Building Bazley's bound for ¹A′, ³A′ and ³A″ in LiHeH⁴⁺ (triangle with sides R and 3R/2 at 90°, R = 1.25 bohr)

Two electrons move in the continuum around fixed nuclei: He is a distance R from Li and H is 3R/2 from it, at an angle of 90°, where R = 1.25. In atomic units Ĥ = h₁ + h₂ + 1/r₁₂, with h = −∇²/2 − 2/r_He − 3/r_Li − 1/r_H. Energies omit the nuclear repulsion, 6/1.25 + 3/1.875 + 2/2.253 ≈ 7.288. The point group is Cs, with He at (0.89, 0, 0), Li at (−0.28, −0.44, 0) and H at (−0.94, 1.32, 0). In each of the sectors ¹A′ (totally symmetric), ³A′ and ³A″ (transforming like z), the levels are E₀ ≤ E₁ ≤ …, with each multiplet counted once. Which configurations carry the lower bound on E₀?

Bounds are rounded outwards (lower ones down, upper ones up). Gaps and percentages come from the printed numbers.

The states of h below −1.44 are counted by the eigenvalues above 1 of its Birman–Schwinger kernel. Expanding that in 1518 Sturmians, with a bound on the rest, shows that eigenvalue number 14 is at most 0.963, so there are only 13: 9×a′ + 4×a″. Gaussian orbitals |i⟩ approximate those, and 6×a′ + 2×a″ more, marked °, allow for correlation. Bounds on their residuals prove h ≥ Σ eᵢ|i⟩⟨i| − 1.44(1 − P), where P projects on all 21. These are the main ones used below, with their radius about the centre of charge, their mean inverse distance from each kind of centre (which shows where they sit) and their e:

orbital | √⟨r²⟩ | ⟨1/r_He⟩ | ⟨1/r_Li⟩ | ⟨1/r_H⟩ | e
1a′ | 0.743 | 0.91 | 2.89 | 0.53 | −6.712
2a′ | 1.10 | 2.10 | 1.08 | 0.46 | −4.487
3a′ | 1.43 | 0.66 | 0.83 | 0.99 | −3.176
1a″ | 1.41 | 0.75 | 0.90 | 0.49 | −2.894
4a′ | 1.9 | 0.59 | 0.85 | 0.51 | −2.541
5a′ | 1.8 | 0.70 | 0.75 | 0.65 | −2.148
7a′ | 2.1 | 0.62 | 0.67 | 0.57 | −1.905
2a″ | 2.1 | 0.62 | 0.59 | 0.42 | −1.832
8a′ | 2.4 | 0.62 | 0.56 | 0.38 | −1.799
3a″ | 2.2 | 0.48 | 0.54 | 0.53 | −1.753
4a″ | 3.0 | 0.42 | 0.47 | 0.33 | −1.495
10a′° | 1.8 | 0.74 | 1.34 | 0.56 | −1.214
11a′° | 1.7 | 1.46 | 1.23 | 0.52 | −0.891
14a′° | 1.9 | 1.28 | 1.38 | 0.42 | −0.496
15a′° | 1.9 | 0.77 | 1.68 | 0.65 | −0.438
6a″° | 2.0 | 0.70 | 1.25 | 0.45 | −0.399

Without repulsion a configuration has its bare energy, the sum of its e. A state with an electron outside P is only known to lie above −6.712 − 1.44 = −8.152, a ceiling on every bound from these orbitals. Bazley's projection restores part of the repulsion: by Cauchy–Schwarz, 1/r₁₂ is at least the operator that is (Q r₁₂ Q)⁻¹ on a set Q of configurations and 0 elsewhere, so that replacement lowers every level. A bound is set either by an eigenvalue of the matrix inside Q or by something left outside. Q starts from the lowest configuration. Each later step adds the lowest one outside if that holds the bound down, and otherwise the one that gains most at that step. The first few give a certificate: with their bare energies D on a diagonal and a rounded matrix M ≥ Q r₁₂ Q, completing squares in D + M⁻¹ − x leaves as many negative ones as there are eigenvalues below x. That is done with the exact M⁻¹ and shown rounded, without terms under 0.0005, and rounding M and x can leave it a little below the table's row for the same configurations. The conclusions use each table's last row, and not these short certificates.

¹A′ has 15·16/2 (a′⊗a′) + 6·7/2 (a″⊗a″) = 141 configurations. From above, 256 correlated Gaussians give −11.8029, which leaves 1.6211 to recover from bare (1a′)².

added to Q | its bare energy | bound set by | E₀ ≥ | recovered
(1a′)² | −6.712 − 6.712 = −13.424 | Q's matrix | −12.119 | 80.5%
1a′ 2a′ | −6.712 − 4.487 = −11.199 | Q's matrix | −12.093 | 82.1%
1a′ 4a′ | −6.712 − 2.541 = −9.253 | Q's matrix | −12.069 | 83.6%
1a′ 10a′° | −6.712 − 1.214 = −7.926 | Q's matrix | −12.047 | 84.9%
(2a′)² | −4.487 − 4.487 = −8.974 | Q's matrix | −12.038 | 85.5%
1a′ 14a′° | −6.712 − 0.496 = −7.208 | Q's matrix | −12.031 | 85.9%
1a′ 15a′° | −6.712 − 0.438 = −7.150 | Q's matrix | −12.022 | 86.5%
all 141 |  | Q's matrix | −11.924 | 92.5%

For the first three, with x = −12.071:

rows of M | rows of M⁻¹, to four decimals | diagonal of D + M⁻¹ − x
0.767  −0.189  −0.170 | 1.3847  0.2094  0.1323 | 0.0317
−0.189  1.206  0.069 | 0.2094  0.8628  −0.0143 | 1.7348
−0.170  0.069  1.670 | 0.1323  −0.0143  0.6129 | 3.4309

The quadratic form is about 3.431(v₃ + 0.039v₁ − 0.004v₂)² + 1.735(v₂ + 0.121v₁)² + 0.0012v₁². Outside Q nothing is below 1a′ 3a′ at −9.888, so E₀ ≥ −12.071, against the table's −12.069.

³A′ has 15·14/2 (a′⊗a′) + 6·5/2 (a″⊗a″) = 120 configurations. From above, 256 correlated Gaussians give −10.4120, which leaves 0.7870 to recover from bare 1a′ 2a′.

added to Q | its bare energy | bound set by | E₀ ≥ | recovered
1a′ 2a′ | −6.712 − 4.487 = −11.199 | Q's matrix | −10.490 | 90.1%
2a′ 5a′ | −4.487 − 2.148 = −6.635 | Q's matrix | −10.484 | 90.9%
2a′ 11a′° | −4.487 − 0.891 = −5.378 | Q's matrix | −10.478 | 91.6%
1a′ 14a′° | −6.712 − 0.496 = −7.208 | Q's matrix | −10.472 | 92.4%
1a′ 7a′ | −6.712 − 1.905 = −8.617 | Q's matrix | −10.466 | 93.1%
1a′ 8a′ | −6.712 − 1.799 = −8.511 | Q's matrix | −10.461 | 93.8%
2a′ 4a′ | −4.487 − 2.541 = −7.028 | Q's matrix | −10.456 | 94.4%
all 120 |  | Q's matrix | −10.427 | 98.1%

For the first three, with x = −10.479:

rows of M | rows of M⁻¹, to four decimals | diagonal of D + M⁻¹ − x
1.410  −0.164  −0.118 | 0.7226  0.0684  0.0647 | 0.0026
−0.164  2.118  −0.407 | 0.0684  0.5007  0.1212 | 4.3447
−0.118  −0.407  1.748 | 0.0647  0.1212  0.6047 | 5.7057

The quadratic form is about 5.706(v₃ + 0.011v₁ + 0.021v₂)² + 4.342(v₂ + 0.015v₁)² + 0.0008v₁². Outside Q nothing is below 1a′ 3a′ at −9.888, so E₀ ≥ −10.479, against the table's −10.478.

³A″ has 15·6 (a′⊗a″) = 90 configurations. From above, 256 correlated Gaussians give −8.8554, which leaves 0.7506 to recover from bare 1a′ 1a″.

added to Q | its bare energy | bound set by | E₀ ≥ | recovered
1a′ 1a″ | −6.712 − 2.894 = −9.606 | Q's matrix | −8.936 | 89.3%
1a′ 4a″ | −6.712 − 1.495 = −8.207 | Q's matrix | −8.923 | 91.0%
1a′ 6a″° | −6.712 − 0.399 = −7.111 | Q's matrix | −8.909 | 92.9%
1a″ 4a′ | −2.894 − 2.541 = −5.435 | Q's matrix | −8.904 | 93.5%
1a′ 3a″ | −6.712 − 1.753 = −8.465 | Q's matrix | −8.901 | 93.9%
1a″ 10a′° | −2.894 − 1.214 = −4.108 | Q's matrix | −8.899 | 94.2%
2a′ 2a″ | −4.487 − 1.832 = −6.319 | Q's matrix | −8.896 | 94.6%
all 90 |  | Q's matrix | −8.875 | 97.4%

For the first three, with x = −8.91:

rows of M | rows of M⁻¹, to four decimals | diagonal of D + M⁻¹ − x
1.493  −0.349  −0.191 | 0.7146  0.1215  0.1285 | 0.0186
−0.349  2.797  −0.703 | 0.1215  0.4189  0.1840 | 1.1219
−0.191  −0.703  1.727 | 0.1285  0.1840  0.6681 | 2.4671

The quadratic form is about 2.467(v₃ + 0.052v₁ + 0.075v₂)² + 1.108(v₂ + 0.101v₁)² + 0.0006v₁². Outside Q nothing is below 1a′ 2a″ at −8.544, so E₀ ≥ −8.91, against the table's −8.909.

Taking out of the full Q every configuration with an orbital of one symmetry lowers the bounds by:

orbitals | ¹A′ | ³A′ | ³A″
a′ | 1.500 (to bare (1a′)²) | 0.772 (to bare 1a′ 2a′) | 0.731 (to bare 1a′ 1a″)
a″ | 0.017 | 0.003 | 0.731 (to bare 1a′ 1a″)

The full bounds took 14 s. In the vector that attains each (uncertified), the slack comes from the projected repulsion and from replacing h by e. Those two parts reach from the unrounded bound up to that vector's own true energy, and so need not add up to the gap to the Gaussians' upper bound. That gap is also given relative to the ionization energy (the ion's ground energy, from a separate trial function, less this level's upper bound: −6.709 + 11.802 = 5.093 for ¹A′, −6.709 + 10.412 = 3.703 for ³A′, −6.709 + 8.855 = 2.146 for ³A″).

sector | leading weights | true − projected repulsion | ⟨h₁ + h₂⟩ − bare | gap
¹A′ | (1a′)² 0.966, 1a′ 2a′ 0.023, 1a′ 4a′ 0.0037 | 1.5240 − 1.3967 = 0.1273 | 0.0116 | 0.1211 (2.4%)
³A′ | 1a′ 2a′ 0.995, 1a′ 7a′ 0.0010 | 0.7659 − 0.7562 = 0.0097 | 0.0064 | 0.0150 (0.41%)
³A″ | 1a′ 1a″ 0.976, 1a′ 4a″ 0.011, 1a′ 3a″ 0.0044 | 0.7105 − 0.6950 = 0.0155 | 0.0079 | 0.0196 (0.91%)